The π population of N1 in 2-aminooxazole from energy bounds alone

2-Aminooxazole, C₃H₄N₂O, has the SMILES Nc1ncco1, whose order numbers its heavy atoms. It is held planar, with these (y, z) in Å: N1 (0.01, 1.96), C2 (0.09, 0.60), N3 (1.17, −0.13), C4 (0.66, −1.43), C5 (−0.69, −1.41), O6 (−1.08, −0.08), H on N1 (0.86, 2.50), H on N1 (−0.88, 2.42). The other hydrogens lie on the outer bisectors, with C–H = 1.09 Å. Ĥ is the Coulomb Hamiltonian of 8 π electrons (36 more are frozen) in 6 orbitals: π₁² π₂² π₃² π₄² of Hartree–Fock (RHF) in cc-pVDZ, and the 2 virtual π combinations closest to the STO-3G space. Its rounded integrals define a finite-basis problem, not the continuum one. Energies are in mEh, with totals counted from E(RHF) = −299.695 Eh. The Fock levels are π₁ −660 (50% on O6), π₂ −492 (55% on N1), π₃ −430 (36% on N3), π₄ −302 (37% on C5), π₅ 269 (36% on C2) and π₆ 345 (33% on C4). Percentages are uncertified weights of orbitals on atoms and, below, of vectors in excitations i → a of the RHF determinant (only the largest are listed).

ψ is the lowest of 105 ¹A′ states (in Cs), and A is the π population of N1, the number of electrons in its atomic orbital. Operators are projected on these states. Atomic orbitals are the valence STO-3G functions, projected on the active orbitals and Löwdin-orthogonalized. Enclose ⟨A⟩ in ψ from the concavity of the lowest energy of Ĥ + λA, using a sharp floor under the second level and these trial states, found anew at each λ in fixed orbitals: Ritz vectors in the Hartree–Fock determinant's Krylov spaces. Bounds are rounded outwards. Widths are taken from the printed bounds; other table entries, intermediate steps and diagnostics use unrounded values.

As exceptions, the worked example's bounds on ⟨A⟩, its δ, each λ* and ratios quoted in the text come from the printed numbers. The Ritz bound U is rounded up, and Temple's L down.

Shell by shell, RHF gives 2×0.0572 (π₁) + 2×0.5524 (π₂) + 2×0.1441 (π₃) + 2×0.1631 (π₄) ≈ 1.834. A's spectrum lies between A₋ = 0 and A₊ = 2. With ψ as a trial state, the lowest ¹A′ level of Ĥ + λ(A − 1.83) obeys E₀(λ) ≤ E₀(0) + λ(⟨A⟩ − 1.83). So ⟨A⟩ is enclosed by a Ritz bound U ≥ E₀(0) and Temple's L = E − σ²/(β − E) ≤ E₀(±λ), where E and σ are a trial state's mean energy and spread. β is the second level (at λ = 0, 54% π₄ → π₅) rounded down, and is proved by an untimed Cholesky factorization after lifting the lowest state. λ is in mEh.

Krylov 6 (6 functions) has U = −46.5720. At λ = 20, L = −46.55585 − 4.7871²/(300 + 46.55585) ≈ −46.6220, so ⟨A⟩ ≥ 1.83 + (−46.6220 + 46.5720)/20 ≈ 1.827. At λ = −20, L = −46.83091 − 5.9202²/(303 + 46.83091) > −46.9312, so ⟨A⟩ ≤ 1.83 + (−46.5720 + 46.9312)/20 ≈ 1.848.
λ | E | σ | β | L | ⟨A⟩
−100 | −49.8906 | 7.22 | 300 | −50.0397 | ≤ 1.865
−50 | −47.6277 | 6.56 | 303 | −47.7504 | ≤ 1.854
−20 | −46.8309 | 5.92 | 303 | −46.9312 | ≤ 1.848
−10 | −46.6726 | 5.66 | 303 | −46.7642 | ≤ 1.850
−5 | −46.6149 | 5.52 | 303 | −46.7021 | ≤ 1.857
0 | −46.5721 | 5.38 | 302 | −46.6551 | –
5 | −46.5444 | 5.23 | 302 | −46.6230 | ≥ 1.819
10 | −46.5323 | 5.08 | 302 | −46.6064 | ≥ 1.826
20 | −46.5558 | 4.79 | 300 | −46.6220 | ≥ 1.827
50 | −47.0367 | 4.09 | 294 | −47.0859 | ≥ 1.819
100 | −49.4007 | 4.52 | 279 | −49.4629 | ≥ 1.801

Summed over excited states, the uncertified curvature −E₀″(0) is χ = 2×0.144²/350 (54% π₄ → π₅) + 2×0.0931²/357 (30% π₃ → π₅) + 2×0.168²/475 (46% π₃ → π₅) + 2×0.234²/489 (69% π₂ → π₅) + … ≈ 0.000605. If the uncertainty δ = U − L(0) = 0.0831 and χ stayed constant, ±λ would give a width of 2δ/λ + χλ, which is least, 0.020, at λ* = √(0.1662/0.000605) ≈ 17. Of the actual 0.021, rounding aside, about 59% comes from curvature, 28% from the errors of L and the rest from the error of U.

For each trial space, trying round λ in a range set by λ*, the excitation gap and A's spread, and with the width in units of 0.00373, the distance from RHF's 1.83359 to the uncertified true 1.83732:
trial | dimension | ms each | δ | λ* | best λ tried | lower | upper | width
RHF | 1 | <0.1 | 140 | 680 | 200, −500 | 0.8 | A₊ | 320
Krylov 2 | 2 | 0.1 | 16 | 230 | ±200 | 1.62 | A₊ | 100
Krylov 4 | 4 | 0.2 | 0.71 | 48 | ±50 | 1.806 | 1.868 | 17
Krylov 6 | 6 | 0.3 | 0.083 | 17 | ±20 | 1.827 | 1.848 | 5.6
Krylov 8 | 8 | 0.4 | 0.0063 | 4.6 | ±5 | 1.8345 | 1.8402 | 1.5

From Krylov 6 to Krylov 8, δ shrinks 13-fold and the width 3.7-fold. The RHF value, 1.83359, is first excluded by Krylov 8, and that proves that correlation in this space raises ⟨A⟩ by 0.0009 to 0.0067. Of the uncertified shift, 0.0037, changes of occupation (chiefly π₁ −0.011, π₃ −0.032, π₄ −0.059, π₅ +0.058 and π₆ +0.052) supply −0.0147. The other 0.0184 is off-diagonal, A_pq times the density matrix, with its largest terms from π₂–π₄ (2×0.300×0.0148 ≈ 0.0089), π₄–π₅ (2×0.0958×0.0321 ≈ 0.0062) and π₂–π₅ (2×0.176×(−0.0114) ≈ −0.0040).

Varying N1–C2 (moving its two sides rigidly), with new orbitals, Krylov 8 gives:
N1–C2 | RHF value | β − U | δ | λ | lower | upper
1.20 Å | 1.742 | 354 | 0.0067 | ±5 | 1.7374 | 1.7441
1.36 Å | 1.8336 | 349 | 0.0063 | ±5 | 1.8345 | 1.8402
1.50 Å | 1.8895 | 341 | 0.0057 | ±5 | 1.8926 | 1.8972
1.60 Å | 1.9193 | 337 | 0.0051 | ±5 | 1.9228 | 1.9266

So ⟨A⟩ rises at each step from 1.20 Å to 1.60 Å.